Moment bounds for a linear bridge between formally t₂g¹ and t₂g² ions

The cluster has eight orbitals and seven electrons, with model parameters in eV:
- ion A: orbitals xz, yz and xy at ε = 0, with xy raised by 1; U = 6, J = 1
- ligand L: orbitals x and y at ε = −6; U = 3, J = 0.6
- ion B: orbitals xz, yz and xy at ε = −3.5, with xz and yz raised by 1; U = 6, J = 1
Each atom has Σ εᵢnᵢ + U Σ nᵢ↑nᵢ↓, plus Kanamori's (U − 5J/2)nᵢnⱼ − 2J Sᵢ·Sⱼ + J(c†ᵢ↑c†ᵢ↓cⱼ↓cⱼ↑ + h.c.) for each pair of its orbitals. The hopping −t Σσ (c†ᵢσ cⱼσ + h.c.) has t = 0.5 for A(xz)–L(x), A(yz)–L(y), B(xz)–L(x) and B(yz)–L(y).

E(S) is this finite model's lowest energy with total spin S, measured from −15 eV, the rounded minimum without hopping. Do high-degree operators on single atoms or bilinears between atoms give the better lower bound?

Bounds are rounded outwards (lower ones down, upper ones up, after a tiny safety margin that can shift even round values). Gaps and percentages come from the printed numbers.

Writing n(s) for n electrons with spin s, the interacting atoms have these lowest energies at and near their fillings:
- A: 0(0) at 0; 1(1/2) at 0; 2(0) at 5; 2(1) at 3
- L: 2(0) at −9.6; 2(1) at −10.8; 3(1/2) at −12; 4(0) at −12
- B: 1(1/2) at −3.5; 2(0) at −1.562; 2(1) at −3; 3(1/2) at 3.086; 3(3/2) at 0.5

Without hopping, a lowest state has 1(1/2) on A, 4(0) on L and 2(1) on B, at −12 − 3. With it, numerical eigenvectors give E(1/2) ≤ −0.3356, E(3/2) ≤ −0.3452, E(5/2) ≤ 2.8746 and E(7/2) ≤ 7.7001. For certified lower bounds we minimize ⟨H⟩ over symmetric moments that make ⟨X†Y⟩ positive semidefinite for X and Y in one list for the whole cluster, in a state annihilated by Σnᵢ − 7, by the total Sᶻ − S and S⁺, and by operators that lead to an impossible sector. The list always has 1, c, c† and the bilinears within each atom.

One route adds the bilinears between atoms, which gives the D, Q and G conditions. The other makes each interacting atom's density matrix positive, and adds the spin-½ parts of its cubic operators c†cc and quintic ones c†c†ccc, with adjoints, in which just one orbital, a hopping one, appears an odd number of times. For example, with A's orbitals numbered in order, the commutator of c₁↑ with that atom's energy is 6n₁↓c₁↑ + 3n₂↑c₁↑ + 4n₂↓c₁↑ − S⁻₂c₁↓ + c†₁↓c₂↓c₂↑ + 3n₃↑c₁↑ + 4n₃↓c₁↑ − S⁻₃c₁↓ + c†₁↓c₃↓c₃↑. Spin dressing adds Sᶻc↑ + S⁻c↓, with an ion's spin and another atom's hopping electron.

constraints | moments for each S | seconds | E(1/2) ≥ | E(3/2) ≥ | gap/|E(3/2)|
atomic density matrices | 235, 235 | 0.4 | −0.633 | −0.610 | 77%
those + cubic | 517, 517 | 1.1 | −0.471 | −0.3669 | 6.3%
those + cubic + quintic | 2659, 2659 | 36 | −0.4222 | −0.3554 | 3.0%
DQG | 366, 366 | 1.1 | −0.3496 | −0.3480 | 0.81%
DQG + atomic density matrices | 445, 445 | 1.3 | −0.3466 | −0.3479 | 0.78%
both routes | 2797, 2797 | 43 | −0.3418 | −0.3463 | 0.32%
both + spin dressing | 3209, 3209 | 63 | −0.3416 | −0.3463 | 0.32%

For the quartet, which hopping takes down to −0.345 eV, the atomic route leaves 3.6 times the gap that DQG does. The trial states put the doublet 9.6 meV above the quartet, and the table proves at least 3.6 meV. These are some uncertified optimal moments for S = 3/2, each rounded on its own, where a hop is Σσ (c†c + h.c.).

mean of | first row | with cubic | DQG | last row | trial state, symmetrized
electrons in A(xz) | 0.588 | 0.538 | 0.527 | 0.526 | 0.526
electrons in A(xy) | 0.000 | 0.0002 | 0.001 | 0.0002 | 0.0001
electrons in L(x) | 1.911 | 1.951 | 1.956 | 1.957 | 1.957
electrons in B(xz) | 0.509 | 0.511 | 0.517 | 0.517 | 0.517
electrons in B(xy) | 0.983 | 1.000 | 1.000 | 1.000 | 1.000
spin squared on A | 0.971 | 0.819 | 0.796 | 0.794 | 0.793
spin squared on B | 2.000 | 2.012 | 2.036 | 2.036 | 2.035
hop A(xz)–L(x) | 0.591 | 0.387 | 0.379 | 0.376 | 0.374
hop L(x)–B(xz) | 0.566 | 0.348 | 0.314 | 0.312 | 0.310
spin product of A and B | 0.470 | 0.512 | 0.507 | 0.508 | 0.507

Scaling every hopping changes the comparison as follows.

S | factor | E(S) ≤ | with cubic | gap | DQG | gap
1/2 | 0.25 | −0.02171 | −0.0265 | 22% | −0.02246 | 3.5%
1/2 | 0.5 | −0.0862 | −0.1112 | 29% | −0.0891 | 3.4%
1/2 | 2 | −1.2337 | −1.789 | 45% | −1.3107 | 6.2%
1/2 | 4 | −4.1039 | −5.550 | 35% | −4.388 | 6.9%
3/2 | 0.25 | −0.021758 | −0.02264 | 4.1% | −0.021816 | 0.27%
3/2 | 0.5 | −0.08688 | −0.0913 | 5.1% | −0.08720 | 0.37%
3/2 | 2 | −1.3421 | −1.4374 | 7.1% | −1.3609 | 1.4%
3/2 | 4 | −4.6984 | −4.855 | 3.3% | −4.7376 | 0.83%